Temple and Schur bounds for V₄ as a square with coupled diagonals

All 4 sites are V⁴⁺ (s = 1/2). H = Σ J Sᵢ·Sⱼ over 6 bonds (model values, cm⁻¹):
J = 150 on 1–3
J = 120 on 1–2, 1–4, 2–4, 3–4
J = 90 on 2–3
Bound E(S), the lowest energy of total spin S, and find the ground state's spin.

Bounds are rounded outwards (lower ones down, upper ones up), and the terms of Schur's sum are rounded up. Errors and differences come from the printed numbers.

With S(…) summing spins, H is H₀ = 150 S₁·S₃ + 120 S(1,3)·S₄ + 120 S(1,3,4)·S₂ plus V = −30 S₂·S₃. If S(1,3) and S(1,3,4) have spins a and b, H₀ has Kambe's levels ε = 15 a(a+1) + 60 S(S+1) − 202.5. Also −30 S₂·S₃ ≥ −30×(1/2)×(1/2) = −7.5.

By Weyl, a sector's nth level is at least its nth ε − 7.5; ρ is this bound for n = 2. Its first Kambe state has ⟨H⟩ = η ≥ E, where each bond of V adds J × projection factors × the dot product of the groups it joins. V's squared elements w to other states follow from 6j symbols, and only nonzero ones are listed. Temple gives E ≥ η − Σw/(ρ − η) if η < ρ. The Schur complement gives E ≥ L if L < ρ and Σ w/(ε − 7.5 − L) ≤ η − L.

S = 1, 3 multiplets: (a, b) = (0, 1/2) at ε = −82.5, (1, 1/2) at −52.5, (1, 3/2) at −52.5.
  η = −82.5 + 0 = −82.5, and ρ = −60.
  To (1, 1/2) at −52.5: w = 30²×1/48 = 18.75
  To (1, 3/2) at −52.5: w = 30²×1/6 = 150
  Temple: E ≥ −82.5 − 168.75/22.5 ≥ −90.00.
  Schur: L = −88.44 works, as 18.75/28.44 + 150/28.44 ≤ 0.66 + 5.275 = 5.935 ≤ 5.94.

S = 0, 2 multiplets: (a, b) = (0, 1/2) at ε = −202.5, (1, 1/2) at −172.5.
  η = −202.5 + 0 = −202.5, and ρ = −180.
  To (1, 1/2) at −172.5: w = 30²×3/16 = 168.75
  Temple: E ≥ −202.5 − 168.75/22.5 ≥ −210.00.
  Schur: L = −208.44 works, as 168.75/28.44 ≤ 5.934 ≤ 5.94.

Diagonalization certifies −85.981 ≤ E(1) ≤ −85.980. Errors from that upper end, relative to η − E ≈ −82.5 + 85.98 = 3.48, with Schur and Ritz keeping the lowest Kambe states exactly:
  Weyl: ≥ −90 (116%)
  Temple: ≥ −90.00 (116%)
  1 state: ≥ −88.44 (71%), ≤ −82.5 (100%)
Second-order perturbation theory, −82.5 − 18.75/30 − 150/30 ≈ −88.13, is too low by 62% of η − E.

For other spins Weyl gives E(2) ≥ 180 from (1, 3/2). So S = 0 is lowest, by between −85.981 + 202.5 = 116.519 and −85.98 + 208.44 = 122.46 cm⁻¹.